Binary alloy on the pyrochlore lattice, with V₁, V₂, V₃′ and W

The infinite pyrochlore lattice has sites (0,0,0), (1,1,0), (1,0,1), (0,1,1), repeated with periods (2,2,0), (2,0,2) and (0,2,2), with metric R² = x² + y² + z². Each site has an occupation n = 0 or 1, and H = Σ V nᵢnⱼ + Σ W nᵢnⱼnₖ, counting each pair once, with couplings labelled by symmetry class. A solute atom has n = 1, and a host atom n = 0. W acts on every image of the equilateral triangle (0,0,0), (1,1,0), (1,0,1) (2 per site).

class | R² | example | pairs per site
1 | 2 | (0,0,0) to (1,1,0) | 3
2 | 6 | (0,0,0) to (2,−1,1) | 6
3′ | 8 | (0,0,0) to (2,2,0), a site at its midpoint | 3

Bound the least energy per site E₀ at each concentration θ from 0 to 1, for (V₁, V₂, V₃′, W) = (4, 1, −1, 1), (4, −1, −1, −2) and (4, −3, 1, 1).

With spatial averages θ = ⟨n⟩, P = ⟨nᵢnⱼ⟩ and T = ⟨nᵢnⱼnₖ⟩, the energy per site is E = 3V₁P₁ + 6V₂P₂ + 3V₃′P₃′ + 2WT. An inequality that holds in every state of a small cluster can be averaged over all the cluster's symmetry images. That makes it a linear constraint on these moments in any configuration, periodic or not. Below, a, b, c, … are the values on a cluster's sites, in order, and brackets give the classes of their pairs. Coexisting domains of two structures attain the chord between their points (θ, E). Kanamori's method proves a chord to be E₀ by writing E minus the chord as a sum of nonnegative terms.

For (4, 1, −1, 1), E = 12P₁ + 6P₂ − 3P₃′ + 2T. A search of periodic cells suggests these structures, with moments (θ, P₁, P₂, P₃′, T):
I: the pure host; (0, 0, 0, 0, 0); E = 0
II: solute atoms only where x + y − z ≡ 2 mod 4 (4-site cell, space group R-3m); (1/4, 0, 0, 1/4, 0); E = −3/4
III: solute atoms only where x ≡ 1 mod 2 (4-site cell, space group Imma); (1/2, 1/6, 1/6, 1/2, 0); E = 3/2
IV: host atoms only where x + y − z ≡ 2 mod 4 (4-site cell, space group R-3m); (3/4, 1/2, 1/2, 3/4, 1/4); E = 29/4
V: the pure solute; (1, 1, 1, 1, 1); E = 17

On the pair a (0,0,0), b (2,2,0) [in class 3′], L₁ = ⟨b(1−a)⟩ = θ − P₃′ ≥ 0.
Chord I–II is exact, as E + 3θ = 3L₁ + 12P₁ + 6P₂ + 2T ≥ 0.
On the tetrahedron a (−1,−1,0), b (0,0,0), c (1,0,1), d (0,1,1) [ab, bc, bd, cd in class 1; ac, ad in 2], the integer N = a+b+c+d has ⟨N⟩ = 4θ and ⟨N²⟩ = 4θ + 8P₁ + 4P₂, so (N−1)(N−2) ≥ 0 gives L₂ = 1 − 4θ + 4P₁ + 2P₂ ≥ 0.
Chord II–III is exact, as E − (9θ − 3) = 3L₁ + 3L₂ + 2T ≥ 0.
On (0,0,0), (2,2,0), (1,0,1) [ac in 1; bc in 2; ab in 3′], (a−b+c)(a−b+c−1) ≥ 0 gives L₃ = θ + P₁ − P₂ − P₃′ ≥ 0.
On the sites of L₂, N = a+b+c+d has ⟨N⟩ = 4θ and ⟨N²⟩ = 4θ + 8P₁ + 4P₂, so (N−2)(N−3) ≥ 0 gives L₄ = 3 − 8θ + 4P₁ + 2P₂ ≥ 0.
On the regular tetrahedron a (0,0,0), b (1,1,0), c (1,0,1), d (0,1,1), add these lines, whose means follow the arrows:
  a + b + c + d → 4θ
  −2(ab + ac + ad + bc + bd + cd) → −12P₁
  3(abc + abd + acd + bcd) → 12T
Over 2⁴ states the least sum is 0, so L₅ = θ − 3P₁ + 3T ≥ 0.
Chord III–IV is exact, as E − (23θ − 10) = (7/3)L₁ + (2/3)L₃ + (10/3)L₄ + (2/3)L₅ ≥ 0.
On (0,0,0), (2,−1,1) [in class 2], L₆ = ⟨(1−a)(1−b)⟩ = 1 − 2θ + P₂ ≥ 0.
On (0,0,0), (1,1,0) [in class 1], L₇ = ⟨(1−a)(1−b)⟩ = 1 − 2θ + P₁ ≥ 0.
On (0,0,0), (1,1,0), (1,0,1) [all pairs in class 1; abc in T], ⟨a(1−b)(1−c) + b(1−a)(1−c) + c(1−a)(1−b)⟩ = 3θ − 6P₁ + 3T, so L₈ = θ − 2P₁ + T ≥ 0.
Chord IV–V is exact, as E − (39θ − 22) = 3L₁ + 6L₆ + 16L₇ + 2L₈ ≥ 0.

The formation energies E − 17θ are −5 (II), −7 (III) and −11/2 (IV). A linear program at fixed θ also bounds E₀, starting from the range that the one-site moment leaves each term alone (Fréchet's inequalities). The table gives its bound at the θ of II, III and IV as larger clusters are admitted, and the worst gap there, relative to the 5/2 by which III beats a random arrangement with the same θ, which has E = 4.

θ | 1/4 | 1/2 | 3/4 | gap
each term alone (Fréchet) | −3/4 | −3/2 | 29/4 | 120%
plus L on ≤ 3 sites | −3/4 | −3/2 | 29/4 | 120%
plus L on ≤ 4 sites | −3/4 | 3/2 | 29/4 | 0

For (4, −1, −1, −2), E = 12P₁ − 6P₂ − 3P₃′ − 4T. The candidates are:
I: θ = 0, E = 0
II: θ = 1/4, E = −3/4
V: θ = 1, E = −1

On the sites of L₈, ⟨ab(1−c) + ac(1−b) + bc(1−a)⟩ = 3P₁ − 3T, so L₉ = P₁ − T ≥ 0.
On a (2,1,−1), b (0,0,0), c (2,2,0), d (1,0,1), e (0,1,1) [ac, bd, be, de in 1; ab, ad, cd, ce in 2; ae, bc in 3′], N = b+d+e−a−c has ⟨N⟩ = θ and ⟨N²⟩ = 5θ + 8P₁ − 8P₂ − 4P₃′, so N(N−1) ≥ 0 gives L₁₀ = θ + 2P₁ − 2P₂ − P₃′ ≥ 0.
Chord I–II is exact, as E + 3θ = 4L₉ + 3L₁₀ + 2P₁ ≥ 0.
On the sites of L₅, add:
  −4(a + b + c + d) → −16θ
  4(ab + ac + ad + bc + bd + cd) → 24P₁
  −3(abc + abd + acd + bcd) → −12T
Over 2⁴ states the least sum is −4, so L₁₁ = 1 − 4θ + 6P₁ − 3T ≥ 0.
Chord II–V is exact, as E − (−(1/3)θ − 2/3) = 2L₉ + 3L₁₀ + (2/3)L₁₁ ≥ 0.
At θ = 1/4 the linear program's bound, with Fréchet's inequalities always kept, drops from −3/4 to −1 without L₉ and −3/2 without L₁₀. No other single L matters there.

For (4, −3, 1, 1), E = 12P₁ − 18P₂ + 3P₃′ + 2T. The candidates are:
I: θ = 0, E = 0
VI: solute atoms only at (0,0,0), (3,2,1), (1,3,2), (2,1,3), with periods (4,0,0), (0,4,0), (0,0,4) (16-site cell, space group P4₃32); (1/4, 0, 1/8, 0, 0); E = −9/4
VII: solute atoms only where 2x + y ≡ 0, 1 mod 4 (8-site cell, space group P4₃22); (1/2, 1/6, 1/3, 1/6, 0); E = −7/2
VIII: host atoms only at (0,0,0), (2,3,1), (3,1,2), (1,2,3), with periods (4,0,0), (0,4,0), (0,0,4) (16-site cell, space group P4₁32); (3/4, 1/2, 5/8, 1/2, 1/4); E = −13/4
V: θ = 1, E = −1

On a (1,2,−1), b (0,0,0), c (1,1,0), d (2,2,0), e (3,3,0), f (1,0,1), g (0,1,1), k (3,2,1), l (2,3,1), m (1,−1,2), o (2,0,2), p (3,1,2), r (4,2,2), s (3,0,3), t (2,1,3), add:
  4(a + m + r) + c + d + f + k + o + p → 18θ
  2(bg + el + st) + cg + dl + fg + kl + ot + pt → 12P₁
  −(ck + cl + co + df + dg + dp + fp + ft + go + ko + kt + lp) − 2(ab + ae + ag + al + bm + er + gm + lr + ms + mt + rs + rt) → −36P₂
  bd + bo + ce + ep + fs + ks → 6P₃′
  bl + bt + eg + et + gs + ls − (bk + bp + cs + ds + ef + eo) → 0, in a further class 5, with R² = 14
Over 2¹⁵ states the least sum is 0, so L₁₂ = 3θ + 2P₁ − 6P₂ + P₃′ ≥ 0.
Chord I–VI is exact, as E + 9θ = 3L₁₂ + 6P₁ + 2T ≥ 0.
Chord VI–VII is exact, as E − (−5θ − 1) = L₁₁ + 3L₁₂ + 5T ≥ 0.
On the sites of L₈, L₁₃ = ⟨(1−a)(1−b)(1−c)⟩ = 1 − 3θ + 3P₁ − T ≥ 0.
Chord VII–VIII is exact, as E − (θ − 4) = 2L₅ + 3L₁₂ + 4L₁₃ ≥ 0.
Chord VIII–V is exact, as E − (9θ − 10) = 10L₇ + 2L₈ + 3L₁₂ ≥ 0.
The formation energies E + θ are −2 (VI), −3 (VII) and −5/2 (VIII). At θ = 1/2 the linear program's bound drops from −7/2 to −35/6 without L₁₂. No other single L matters there.

The searches whose results were kept took 0.7 s, with candidate clusters and inequalities already listed.